Proving Temple's hypothesis for ¹A₁, ³B₂ and ¹B₂ in two electrons on charges 3/2, 3/2, 3/2 and 1 (60° rhombus, R = 1.5 bohr)

Two electrons move in the continuum around fixed point charges: X(1), X(2), X(3) and X(4) go round a rhombus of side R, whose angle at X(1) is 60°, where R = 1.5. In atomic units Ĥ = h₁ + h₂ + 1/r₁₂, with h = −∇²/2 − (3/2)/r_X(1) − (3/2)/r_X(2) − (3/2)/r_X(3) − 1/r_X(4). Energies omit the Coulomb energy among the centres, 3·(3/2)/1.5 + 2·(9/4)/1.5 + (9/4)/2.598 ≈ 6.866. The point group is C2v, with X(1) at (0, 1.30, −0.07), X(2) at (0, 0, 0.68), X(3) at (0, −1.30, −0.07) and X(4) at (0, 0, −0.82). In each of the sectors ¹A₁ (totally symmetric), ³B₂ (transforming like y) and ¹B₂, the levels are E₀ ≤ E₁ ≤ …, with each multiplet counted once. How much repulsion must a bound on E₁ keep for Temple's inequality to bound E₀?

Bounds are rounded outwards (lower ones and ρ down, upper ones up). Gaps and widths come from the printed numbers, and the gaps are rounded up.

For a normalized ψ of K symmetrized correlated Gaussians, λ = ⟨Ĥ⟩ is an upper bound and r = (Ĥ − λ)ψ is the residual. If λ < ρ ≤ E₁, then (Ĥ − E₀)(Ĥ − ρ) ≥ 0, which gives Temple's E₀ ≥ λ − ‖r‖²/(ρ − λ). Even with half its kinetic energy, h is certified to stay above −5.3. So with T the electrons' kinetic energy and any s > 0, Ĥ + c ≥ (T + s)/2 for c = 10.6 + s/2. Dividing the product by Ĥ + c discounts the residual's short wavelengths, and gives the weighted bound E₀ ≥ λ − μ(ρ + c)/(ρ − λ) for a certified μ ≥ 2⟨r|(T + s)⁻¹|r⟩. Both norms are rounded up far enough to cover the rounding of λ.

The states of h below −0.78 are counted by the eigenvalues above 1 of its Birman–Schwinger kernel. Expanding that in 1540 Sturmians, with a bound on the rest, shows that eigenvalue number 29 is at most 0.962, so there are only 28: 12×a₁ + 7×b₂ + 6×b₁ + 3×a₂. Gaussian orbitals |i⟩ approximate those, and 3×b₂ + 3×a₁ + a₂ + b₁ more allow for correlation. Bounds on their residuals prove h ≥ Σ eᵢ|i⟩⟨i| − 0.78(1 − P), where P projects on all 36. These are the main ones used below, with their radius about the centre of charge, their mean inverse distance from each kind of centre (which shows where they sit) and their e:

orbital | √⟨r²⟩ | ⟨1/r_X(1)⟩ | ⟨1/r_X(2)⟩ | ⟨1/r_X(4)⟩ | e
1a₁ | 1.09 | 0.83 | 1.29 | 0.91 | −4.071
1b₂ | 1.50 | 1.09 | 0.70 | 0.68 | −3.201
2a₁ | 1.41 | 0.67 | 1.19 | 0.95 | −2.809
3a₁ | 1.71 | 0.89 | 0.67 | 0.89 | −2.320
2b₂ | 2.2 | 0.54 | 0.56 | 0.53 | −1.637
3b₂ | 3.1 | 0.46 | 0.40 | 0.39 | −1.412
6a₁ | 3.0 | 0.38 | 0.51 | 0.52 | −1.369

Without repulsion a configuration has its bare energy, the sum of its e. A state with an electron outside P is only known to lie above −4.071 − 0.78 = −4.851, a ceiling on every bound from these orbitals. Bazley's projection restores part of the repulsion: by Cauchy–Schwarz, 1/r₁₂ is at least the operator that is (Q r₁₂ Q)⁻¹ on a set Q of configurations and 0 elsewhere, so that replacement lowers every level. A bound is set either by an eigenvalue of the matrix inside Q or by something left outside. Q starts from the lowest two configurations. Each later step adds the lowest one outside if that holds the bound down, and otherwise the one that gains most at that step. The first few give a certificate: with their bare energies D on a diagonal and a rounded matrix M ≥ Q r₁₂ Q, completing squares in D + M⁻¹ − x leaves as many negative ones as there are eigenvalues below x. That is done with the exact M⁻¹ and shown rounded, without terms under 0.0005, and rounding M and x can leave it a little below the table's row for the same configurations. The conclusions use each table's last row, and not these short certificates. Each table also shows how far below λ the two bounds on E₀ fall with that ρ, rounded up.

¹A₁ has 15·16/2 (a₁⊗a₁) + 10·11/2 (b₂⊗b₂) + 7·8/2 (b₁⊗b₁) + 4·5/2 (a₂⊗a₂) = 213 configurations. With K = 256 (96 s), λ = −7.2980532, ‖r‖² = 0.0588, s = 2, c = 11.6 and μ = 9.29×10⁻⁶.

added to Q | its bare energy | ρ set by | ρ | ρ − λ | Temple gap | weighted gap
nothing |  | 1a₁ 2a₁ | −6.880 | 0.4180532 | 0.141 | 0.0001049
(1a₁)² | −4.071 − 4.071 = −8.142 | 1a₁ 2a₁ | −6.880 | 0.4180532 | 0.141 | 0.0001049
1a₁ 2a₁ | −4.071 − 2.809 = −6.880 | (1b₂)² | −6.402 | 0.8960532 | 0.0657 | 0.0000539
(1b₂)² | −3.201 − 3.201 = −6.402 | 1a₁ 3a₁ | −6.391 | 0.9070532 | 0.0649 | 0.0000534
1a₁ 3a₁ | −4.071 − 2.320 = −6.391 | Q's matrix | −6.163 | 1.1350532 | 0.0519 | 0.0000445
1a₁ 6a₁ | −4.071 − 1.369 = −5.440 | Q's matrix | −6.149 | 1.1490532 | 0.0512 | 0.0000441
2a₁ 3a₁ | −2.809 − 2.320 = −5.129 | Q's matrix | −6.136 | 1.1620532 | 0.0507 | 0.0000437
all 213 |  | Q's matrix | −6.081 | 1.2170532 | 0.0484 | 0.0000422

Dropping the repulsion already gives ρ > λ. For the first three, with x = −6.164:

rows of M | rows of M⁻¹, to four decimals | diagonal of D + M⁻¹ − x
1.399  −0.161  −0.309 | 0.7479  0.0673  0.1148 | −1.2301
−0.161  1.412  0.221 | 0.0673  0.7275  −0.0743 | 0.0115
−0.309  0.221  1.884 | 0.1148  −0.0743  0.5583 | 0.3203

The quadratic form is about −1.230(v₁ − 0.055v₂ − 0.093v₃)² + 0.331(v₃ − 0.205v₂)² + 0.0012v₂². Outside Q nothing is below 1a₁ 3a₁ at −6.391, so E₁ ≥ −6.391.

³B₂ has 15·10 (a₁⊗b₂) + 7·4 (b₁⊗a₂) = 178 configurations. With K = 256 (110 s), λ = −6.7229434, ‖r‖² = 0.0544, s = 2, c = 11.6 and μ = 4.69×10⁻⁶.

added to Q | its bare energy | ρ set by | ρ | ρ − λ | Temple gap | weighted gap
nothing |  | 1b₂ 2a₁ | −6.010 | 0.7129434 | 0.0764 | 0.0000368
1a₁ 1b₂ | −4.071 − 3.201 = −7.272 | 1b₂ 2a₁ | −6.010 | 0.7129434 | 0.0764 | 0.0000368
1b₂ 2a₁ | −3.201 − 2.809 = −6.010 | 1a₁ 2b₂ | −5.708 | 1.0149434 | 0.0536 | 0.0000273
1a₁ 2b₂ | −4.071 − 1.637 = −5.708 | 1b₂ 3a₁ | −5.521 | 1.2019434 | 0.0453 | 0.0000238
1b₂ 3a₁ | −3.201 − 2.320 = −5.521 | Q's matrix | −5.508 | 1.2149434 | 0.0448 | 0.0000236
3a₁ 2b₂ | −2.320 − 1.637 = −3.957 | Q's matrix | −5.501 | 1.2219434 | 0.0446 | 0.0000235
2a₁ 3b₂ | −2.809 − 1.412 = −4.221 | Q's matrix | −5.496 | 1.2269434 | 0.0444 | 0.0000234
all 178 |  | Q's matrix | −5.467 | 1.2559434 | 0.0434 | 0.0000230

Dropping the repulsion already gives ρ > λ. For the first three, with x = −5.511:

rows of M | rows of M⁻¹, to four decimals | diagonal of D + M⁻¹ − x
2.03  −0.18  0.03 | 0.4966  0.0441  −0.0055 | −1.2644
−0.18  2.02  −0.05 | 0.0441  0.4992  0.0102 | 0.0002
0.03  −0.05  2.32 | −0.0055  0.0102  0.4313 | 0.2343

The quadratic form is about −1.264(v₁ − 0.035v₂ + 0.004v₃)² + 0.234(v₃ + 0.043v₂)² + 0.0013v₂². Outside Q nothing is below 1b₂ 3a₁ at −5.521, so E₁ ≥ −5.521.

¹B₂ has 15·10 (a₁⊗b₂) + 7·4 (b₁⊗a₂) = 178 configurations. With K = 256 (100 s), λ = −6.4302730, ‖r‖² = 0.0558, s = 2, c = 11.6 and μ = 8.60×10⁻⁶.

added to Q | its bare energy | ρ set by | ρ | ρ − λ | Temple gap | weighted gap
nothing |  | 1b₂ 2a₁ | −6.010 | 0.4202730 | 0.133 | 0.0001144
1a₁ 1b₂ | −4.071 − 3.201 = −7.272 | 1b₂ 2a₁ | −6.010 | 0.4202730 | 0.133 | 0.0001144
1b₂ 2a₁ | −3.201 − 2.809 = −6.010 | 1a₁ 2b₂ | −5.708 | 0.7222730 | 0.0773 | 0.0000702
1a₁ 2b₂ | −4.071 − 1.637 = −5.708 | 1b₂ 3a₁ | −5.521 | 0.9092730 | 0.0614 | 0.0000575
1b₂ 3a₁ | −3.201 − 2.320 = −5.521 | 1a₁ 3b₂ | −5.483 | 0.9472730 | 0.0590 | 0.0000556
1a₁ 3b₂ | −4.071 − 1.412 = −5.483 | Q's matrix | −5.472 | 0.9582730 | 0.0583 | 0.0000550
1b₂ 6a₁ | −3.201 − 1.369 = −4.570 | Q's matrix | −5.466 | 0.9642730 | 0.0579 | 0.0000548
all 178 |  | Q's matrix | −5.437 | 0.9932730 | 0.0562 | 0.0000534

Dropping the repulsion already gives ρ > λ. For the first three, with x = −5.472:

rows of M | rows of M⁻¹, to four decimals | diagonal of D + M⁻¹ − x
1.402  −0.138  0.067 | 0.7190  0.0520  −0.0131 | −1.0810
−0.138  1.818  −0.351 | 0.0520  0.5707  0.0865 | 0.0327
0.067  −0.351  2.275 | −0.0131  0.0865  0.4533 | 0.2173

The quadratic form is about −1.081(v₁ − 0.048v₂ + 0.012v₃)² + 0.217(v₃ + 0.395v₂)² + 0.0013v₂². Outside Q nothing is below 1b₂ 3a₁ at −5.521, so E₁ ≥ −5.521.

Below, E₀ is enclosed by λ and the smallest gap. Separate Ritz calculations bound E₁ from above. The width of E₀'s enclosure is given relative to the ionization energy (the ion's ground energy, from a separate trial function, less this level's upper bound: −4.069 + 7.298 = 3.229 for ¹A₁, −4.069 + 6.722 = 2.653 for ³B₂, −4.069 + 6.430 = 2.361 for ¹B₂).

sector | leading configurations of E₀ → E₁ (uncertified) | E₀ | width | E₁ | E₁ − E₀
¹A₁ | (1a₁)² (96%) → 1a₁ 2a₁ (86%) | [−7.2980954, −7.2980532] | 0.0013% | [−6.081, −6.020] | [1.217, 1.279]
³B₂ | 1a₁ 1b₂ (99%) → 1b₂ 2a₁ (98%) | [−6.7229664, −6.7229434] | 0.00087% | [−5.467, −5.449] | [1.255, 1.274]
¹B₂ | 1a₁ 1b₂ (96%) → 1b₂ 2a₁ (74%) | [−6.4303264, −6.4302730] | 0.0023% | [−5.437, −5.417] | [0.993, 1.014]

The second Ritz value of ψ's Gaussians, −5.447 in ³B₂ and −5.387 in ¹B₂, is above E₁ and would be a false ρ. The lowest triplet is ³B₂, as the same methods give ³A₁ ≥ −6.298, ³B₁ ≥ −5.759 and ³A₂ ≥ −5.180.